When does a Dirac level dive? Critical couplings of a Gaussian charge in two dimensions

In the continuum in two dimensions (ħ = c = 1, unit mass), the radial Dirac equations are G′ + κG/r = (1 + E − V)F and F′ − κF/r = (1 − E + V)G. Here V = −ζf, with f = erf(0.4r)/r. For κ = −1/2, 1/2 and −3/2, bound the ζ at which the lowest level reaches the lower continuum, E = −1. Errors are relative to that ζ.

Bounds are rounded outwards (lower ones down, upper ones up). Errors come from the printed numbers.

At E = −1, eliminating F leaves the form ∫[(G′ + κG/r)²/(ζf) + (2 − ζf)G²] dr, which is positive until the level dives. Completing the square with any y(r) gives ζ ≥ inf L, where L = (2 + y′ − 2κy/r)/((1 + y²)f). Setting the form to zero for a trial G, with averages in G², gives ζ ≤ (1 + √(1 + PK))/P, with P = ⟨f⟩ and K = ⟨(G′/G + κ/r)²/f⟩. From a simple start, and with coefficients from convex optimization, each step adds the term that does best and can be rounded and proved in interval arithmetic, with near ties going to the shorter formula. A few of the others, picked by rank, are compared with it, using unrounded and uncertified optima. The tables give L at a few radii, the lower bound's error, and the time to round and prove it. Errors are measured from the middle of a validated node count's interval.

Take κ = −1/2.
1. With y = 0.2, L = (2 + 0.2/r)/(1.04f) ≥ 4.93, tightest at r ≈ 0.96.
2. Adding r/√(25 + r²) removes 93% of the error. That gain would be 94% as large with e^(−0.2r) and 41% with r e^(−0.5r). The constant drops out. With y = 1.16r/√(25 + r²), y′ + y/r = 1.16(50 + r²)/(25 + r²)^(3/2) and L ≥ 5.422, tightest at r ≈ 1.4.
3. Adding r/(25 + r²) removes 98% of the error. That gain would be 69% as large with r/√(4 + r²) and under 1% with √r. With y = 2.44r/√(25 + r²) − 6.4004r/(25 + r²), y′ + y/r = 2.44(50 + r²)/(25 + r²)^(3/2) − 320.02/(25 + r²)² and L ≥ 5.45907, tightest at r ≈ 0 and 2.0.
4. Adding r/√(4 + r²) removes 86% of the error. That gain would be 94% as large with r/(4 + r²) and 29% with a constant. With y = 2.516r/√(25 + r²) − 6.926r/(25 + r²) + 0.01214r/√(4 + r²), y′ + y/r = 2.516(50 + r²)/(25 + r²)^(3/2) − 346.3/(25 + r²)² + 0.01214(8 + r²)/(4 + r²)^(3/2) and L ≥ 5.45986, tightest at r ≈ 0.92.
A node count gives 5.459983 < ζ < 5.459984.
step | L(0.1) | L(0.56) | L(1.2) | L(2) | L(3) | error | time
1 | 8.53 | 5.11 | 4.97 | 5.44 | 6.55 | 9.7% | 10 ms
2 | 5.459 | 5.447 | 5.424 | 5.458 | 5.699 | 0.70% | 40 ms
3 | 5.45910 | 5.45950 | 5.45984 | 5.45908 | 5.46516 | 0.017% | 0.1 s
4 | 5.46017 | 5.45996 | 5.45991 | 5.45998 | 5.46027 | 0.0023% | 0.2 s
G = √r e^(−0.72r) has P ≈ 0.401127 and K = ⟨0.72²/f⟩ ≈ 1.32566, so ζ ≤ 5.58 (2.2%). G = √r e^(−0.24r²) has P ≈ 0.409331 and K = ⟨(0.48r)²/f⟩ ≈ 1.30287, so ζ ≤ 5.4682 (0.15%).

Take κ = 1/2.
1. With y = −0.2, L = (2 + 0.2/r)/(1.04f) ≥ 4.93, tightest at r ≈ 0.96.
2. Adding 1/√r removes 91% of the error. That gain would be 97% as large with 1/(0.5 + r). With y = 1.25 − 1.75/√r, y′ − y/r = −1.25/r + 2.625/r^(3/2) and L ≥ 6.2, tightest at r ≈ 0.53 and 1.9.
3. Adding r e^(−0.5r) removes 86% of the error. That gain would be 93% as large with r/(4 + r²). With y = 1.91 − 2.07/√r − 0.5487r e^(−0.5r), y′ − y/r = −1.91/r + 3.105/r^(3/2) + 0.27435r e^(−0.5r) and L ≥ 6.305, tightest at r ≈ 0.58, 1.6 and 3.1.
A node count gives 6.3220 < ζ < 6.3221.
step | L(0.2) | L(0.86) | L(1.6) | L(2.5) | L(4) | error | time
1 | 6.40 | 4.94 | 5.15 | 5.93 | 8.08 | 22% | 10 ms
2 | 6.89 | 6.29 | 6.23 | 6.29 | 7.24 | 1.9% | 80 ms
3 | 6.758 | 6.313 | 6.306 | 6.308 | 6.324 | 0.27% | 0.1 s
G = r^(3/2) e^(−r) has P ≈ 0.368358 and K = ⟨(2/r − 1)²/f⟩ ≈ 2.33198, so ζ ≤ 6.417 (1.5%). G = r^(5/2) e^(−1.6r) has P ≈ 0.376567 and K = ⟨(3/r − 1.6)²/f⟩ ≈ 2.44642, so ζ ≤ 6.337 (0.24%).

Take κ = −3/2.
1. With y = 0.4, L = (2 + 1.2/r)/(1.16f) ≥ 5.97, tightest at r ≈ 1.7.
2. Adding r/√(25 + r²) removes 88% of the error. That gain would be 98% as large with ln(1 + 0.2r). The constant drops out. With y = 1.2r/√(25 + r²), y′ + 3y/r = 1.2(100 + 3r²)/(25 + r²)^(3/2) and L ≥ 6.428, tightest at r ≈ 1.8.
3. Adding r/(25 + r²) removes 98% of the error. That gain would be 63% as large with r/√(4 + r²). With y = 2.44r/√(25 + r²) − 6.396r/(25 + r²), y′ + 3y/r = 2.44(100 + 3r²)/(25 + r²)^(3/2) − 12.792(50 + r²)/(25 + r²)² and L ≥ 6.4885, tightest at r ≈ 0 and 2.3.
A node count gives 6.48995 < ζ < 6.48996.
step | L(0.5) | L(1.1) | L(1.7) | L(2.6) | L(4) | error | time
1 | 8.52 | 6.29 | 5.97 | 6.43 | 8.12 | 8.0% | 10 ms
2 | 6.536 | 6.475 | 6.430 | 6.504 | 7.020 | 0.95% | 40 ms
3 | 6.4892 | 6.4901 | 6.4896 | 6.4890 | 6.5020 | 0.022% | 0.1 s
G = r^(3/2) e^(−r) has P ≈ 0.368358 and K = ⟨1²/f⟩ ≈ 2.80668, so ζ ≤ 6.587 (1.5%). G = r^(5/2) e^(−1.6r) has P ≈ 0.376567 and K = ⟨(1/r − 1.6)²/f⟩ ≈ 2.92483, so ζ ≤ 6.506 (0.25%).

The local and trial bounds alone prove that κ = −1/2 dives before κ = 1/2, and prove that κ = 1/2 dives before κ = −3/2.